Proving the ground-state spin of a ligand-bridged pair of ions of spin 1 and 3/2 as the crystal field varies

The cluster has six orbitals and seven electrons, with model parameters in eV:
- ion A: orbitals d₁ and d₂ at ε = −8; U = 6, J = 1
- ligand L: orbital p at ε = 0; no interaction
- ion B: orbitals d₁, d₂ and d₃ at ε = −12; U = 6, J = 1
Each atom has Σ εᵢnᵢ + U Σ nᵢ↑nᵢ↓, plus Kanamori's (U − 5J/2)nᵢnⱼ − 2J Sᵢ·Sⱼ + J(c†ᵢ↑c†ᵢ↓cⱼ↓cⱼ↑ + h.c.) for each pair of its orbitals. The hopping −t Σσ (c†ᵢσ cⱼσ + h.c.) has t = 0.6 for A(d₁)–L(p) and B(d₁)–L(p).

Let H(λ) be this Hamiltonian with λ eV added to the levels of A(d₁) and B(d₁). E(S) is the finite model's lowest energy with seven electrons and total spin S. Which spin is lowest at each point of 0 ≤ λ ≤ 5?

Lower bounds are rounded down, intervals where the spin is proved are rounded inwards, and those that contain a crossing outwards. Percentages come from the printed intervals.

Values on a grid prove nothing in between, but each E is a minimum of functions linear in λ, and so is concave. It therefore lies above the chord through any two lower bounds, between their points, and below the straight line ⟨H(λ)⟩ of any one trial state, whose slope is that state's occupation of the raised orbitals. The lower bounds below come from verified Cholesky factorizations (the numbers of multiplets are 210 for S = 1/2 and 84 for S = 3/2; 0.2 s in all), and the lines from the lowest state at each point, rounded upwards.

λ | E(1/2) ≥ | line above E(1/2) | E(3/2) ≥ | line above E(3/2) | other spins ≥
0 | −40.3499 | −40.3498 + 2.1601λ | −40.3361 | −40.336 + 2.1459λ | −40.3115
0.5 | −39.2842 | −40.338 + 2.1079λ | −39.2756 | −40.3256 + 2.1002λ | −39.2608
1 | −38.2386 | −40.3155 + 2.077λ | −38.2330 | −40.3054 + 2.0725λ | −38.2234
1.5 | −37.2054 | −40.2914 + 2.0575λ | −37.2015 | −40.2835 + 2.0548λ | −37.1949
2 | −36.1802 | −40.2688 + 2.0444λ | −36.1774 | −40.2625 + 2.0427λ | −36.1726
2.2 | −35.7717 | −40.2604 + 2.0404λ | −35.7692 | −40.2547 + 2.0389λ | −35.7650
2.4 | −35.3640 | −40.2524 + 2.0369λ | −35.3618 | −40.2471 + 2.0357λ | −35.3580
3 | −34.1445 | −40.2304 + 2.0287λ | −34.5259 | −38.0206 + 1.165λ | −34.1401
3.6 | −33.8024 | −34.6827 + 0.2446λ | −33.8416 | −37.8712 + 1.1194λ | −32.9258
5 | −33.5580 | −34.1756 + 0.1236λ | −32.3190 | −37.6381 + 1.0639λ | −30.1014

The lines above E(3/2) from λ = 3 and 3.6 meet at λ ≈ 3.2763, at a height of −34.2037. The nearest rival chord, under E(1/2), is at −33.9870 there and clears both ends too, so S = 3/2 on that whole interval. Between λ = 2.4 and 3, the chord under E(3/2) minus the line −40.2524 + 2.0369λ above E(1/2) goes from 0.00204 to −0.3842, which gives S = 1/2 from 2.4 up to 2.403. Between λ = 3 and 2.4, the chord under E(1/2) minus the line −38.0206 + 1.165λ above E(3/2) goes from 0.3811 to −0.1394, which gives S = 3/2 from 3 down to 2.57. The points were chosen one at a time, each near the middle of a long stretch that was still open. Using every interval's chords and the lines from its two ends, they decide this much:

point added | proved | share of the range left open
0 and 5 | S = 1/2 on (0, 0.02) and (4.17, 5) | 83%
2 | S = 1/2 on (0, 0.16), (1.93, 2) and (3.94, 5) | 74%
3 | S = 1/2 on (0, 0.16), (1.93, 2) and (3.74, 5); S = 3/2 on (2.57, 3.43) | 53%
1 | S = 1/2 on (0, 0.24), (0.79, 1.25), (1.77, 2) and (3.74, 5); S = 3/2 on (2.57, 3.43) | 39%
2.2 | S = 1/2 on (0, 0.24), (0.79, 1.25), (1.77, 2.2) and (3.74, 5); S = 3/2 on (2.57, 3.43) | 35%
0.5 | S = 1/2 on (0, 1.25), (1.77, 2.2) and (3.74, 5); S = 3/2 on (2.57, 3.43) | 24%
1.5 | S = 1/2 on (0, 2.2) and (3.74, 5); S = 3/2 on (2.57, 3.43) | 14%
2.4 | S = 1/2 on (0, 2.4) and (3.74, 5); S = 3/2 on (2.57, 3.43) | 9.6%
3.6 | S = 1/2 on (0, 2.4) and (3.65, 5); S = 3/2 on (2.57, 3.64) | 3.6%

The doublet and the quartet cross somewhere in 2.40 ≤ λ ≤ 2.57. The quartet and the doublet cross somewhere in 3.64 ≤ λ ≤ 3.65. At λ = 3.6 their lines' slopes are 1.1194 and 0.2446, so raising λ favours the doublet.